A wire network of eight cells at flux 1/12 per square

· 1 2 3
4 5 6 3
7 7 8 ·

Equal digits mark the unit squares of one cell, and thin wires follow the cells' outlines. With f = 1/12 flux quanta per square, bound the lowest eigenvalue λ of (−i d/ds − a)², where a is the vector potential along a wire and junctions are Kirchhoff. In a superconductor, λ sets the Little–Parks shift of Tc.

Bounds are rounded outwards (lower ones down, upper ones up). Percentages come from the printed bounds.

From the picture's lower left corner, the junctions are at A(2, 3), B(3, 3), C(1, 2), D(2, 2), E(3, 2), F(0, 1), G(1, 1), H(2, 1), I(3, 1), J(2, 0). A ring of length P whose flux is δ from an integer costs at least (2πδ/P)². Share out each wire's kinetic energy among rings:

cells enclosed | wires | P | flux | level | share | share×level ≥
2, 3, 6 | AB AD BI DH HI | 8 | 1/3 | π²/144 | 1/2 | 0.0342
4, 5, 7 | CD CF DH FJ HJ | 8 | 1/3 | π²/144 | 1/2 | 0.0342
5, 6, 7, 8 | CD CG DE EI FG FJ IJ | 10 | 5/12 | π²/144 | 1/2 | 0.0342
1, 2, 4, 5, 6 | AB AC BE CF EI FG GH HI | 10 | 5/12 | π²/144 | 1/2 | 0.0342
1, 3, 5, 6, 8 | AC AD BE BI CG DE GH HJ IJ | 14 | 1/2 | π²/196 | 1/2 | 0.0251

No wire's shares may exceed 1 in all, and each wire collects share×level from every ring through it. The phase θ is for later.

wire | cells beside it | ℓ | θ = 2πf∫x dy | share used | cost per probability
AB | 2 | 1 | 0 | 1 | 0.0342 + 0.0342 = 0.0684
AC | 1 | 2 | −π/6 | 1 | 0.0342 + 0.0251 = 0.0593
AD | 1, 2 | 1 | −π/3 | 1 | 0.0342 + 0.0251 = 0.0593
BE | 2, 3 | 1 | −π/2 | 1 | 0.0342 + 0.0251 = 0.0593
BI | 3 | 4 | −4π/3 | 1 | 0.0342 + 0.0251 = 0.0593
CD | 1, 5 | 1 | 0 | 1 | 0.0342 + 0.0342 = 0.0684
CF | 4 | 2 | 0 | 1 | 0.0342 + 0.0342 = 0.0684
CG | 4, 5 | 1 | −π/6 | 1 | 0.0342 + 0.0251 = 0.0593
DE | 2, 6 | 1 | 0 | 1 | 0.0342 + 0.0251 = 0.0593
DH | 5, 6 | 1 | −π/3 | 1 | 0.0342 + 0.0342 = 0.0684
EI | 3, 6 | 1 | −π/2 | 1 | 0.0342 + 0.0342 = 0.0684
FG | 4, 7 | 1 | 0 | 1 | 0.0342 + 0.0342 = 0.0684
FJ | 7 | 3 | 0 | 1 | 0.0342 + 0.0342 = 0.0684
GH | 5, 7 | 1 | 0 | 1 | 0.0342 + 0.0251 = 0.0593
HI | 6, 8 | 1 | 0 | 1 | 0.0342 + 0.0342 = 0.0684
HJ | 7, 8 | 1 | −π/3 | 1 | 0.0342 + 0.0251 = 0.0593
IJ | 8 | 2 | −π/2 | 1 | 0.0342 + 0.0251 = 0.0593

The cheapest wire bounds the whole, so λ ≥ 0.0593, set by AC, AD, BE, BI, CG, DE, GH, HJ and IJ. From above, London's trial state has constant modulus. If its phase winds (0, 0, 0, 0, 0, 0, 0, 0) times around the cells, its loop currents 2πj obey Kirchhoff's equations, with lengths as resistances and winding − flux as the source:

4j₁ − j₂ − j₅ = −1/12
−j₁ + 4j₂ − j₃ − j₆ = −1/12
−j₂ + 6j₃ − j₆ = −1/6
4j₄ − j₅ − j₇ = −1/12
−j₁ − j₄ + 4j₅ − j₆ − j₇ = −1/12
−j₂ − j₃ − j₅ + 4j₆ − j₈ = −1/12
−j₄ − j₅ + 6j₇ − j₈ = −1/6
−j₆ − j₇ + 4j₈ = −1/12

Thus j ≈ (−0.06099, −0.07209, −0.05468, −0.05849, −0.08855, −0.08933, −0.06207, −0.05868), and Σj×(right side) ≈ 0.055136. Times 4π², over the total length 25, this gives λ ≤ 0.08707. The windings (0, 0, 0, 0, 0, 0, 1, 0) give the next-lowest value, 0.2128.

Solving on each wire gives an exact count. The levels below k² number Σ⌊kℓ/π⌋ plus the negative pivots of the Hermitian matrix with diagonal Σ cot kℓ and off-diagonals −Σexp(iθ)/sin kℓ.

Here every kℓ is below π, so only the pivots count.

k | pivots, A to J | count
0.2905 | 8.21, 5.64, 9.23, 9.44, 5.73, 5.23, 4.73, 7.41, 2.89, 0.00062 | 0
0.2906 | 8.21, 5.64, 9.22, 9.43, 5.73, 5.23, 4.72, 7.41, 2.89, −0.0047 | 1

The count gives 0.084390 ≤ λ ≤ 0.084449. The rings reach 70% of that upper bound, and London's exceeds it by 3.1%.

The three methods at this and other fields:

flux f | rings' bound, best shares | λ | London's bound | windings
1/20 | 0.0220 | 0.0310 to 0.0311 | 0.0314 | (0, 0, 0, 0, 0, 0, 0, 0)
1/12 | 0.0598 | 0.084390 to 0.084449 | 0.0871 | (0, 0, 0, 0, 0, 0, 0, 0)
1/10 | 0.0836 | 0.119 to 0.120 | 0.126 | (0, 0, 0, 0, 0, 0, 0, 0)
1/5 | 0.101 | 0.231 to 0.232 | 0.278 | (0, 0, 1, 0, 0, 0, 1, 0)
3/10 | 0.131 | 0.255 to 0.256 | 0.398 | (0, 0, 1, 0, 1, 0, 1, 0)
2/5 | 0.0759 | 0.242 to 0.243 | 0.429 | (1, 0, 1, 0, 0, 1, 1, 0)
1/2 | 0.150 | 0.233 to 0.234 | 0.410 | (0, 1, 1, 0, 1, 0, 1, 1)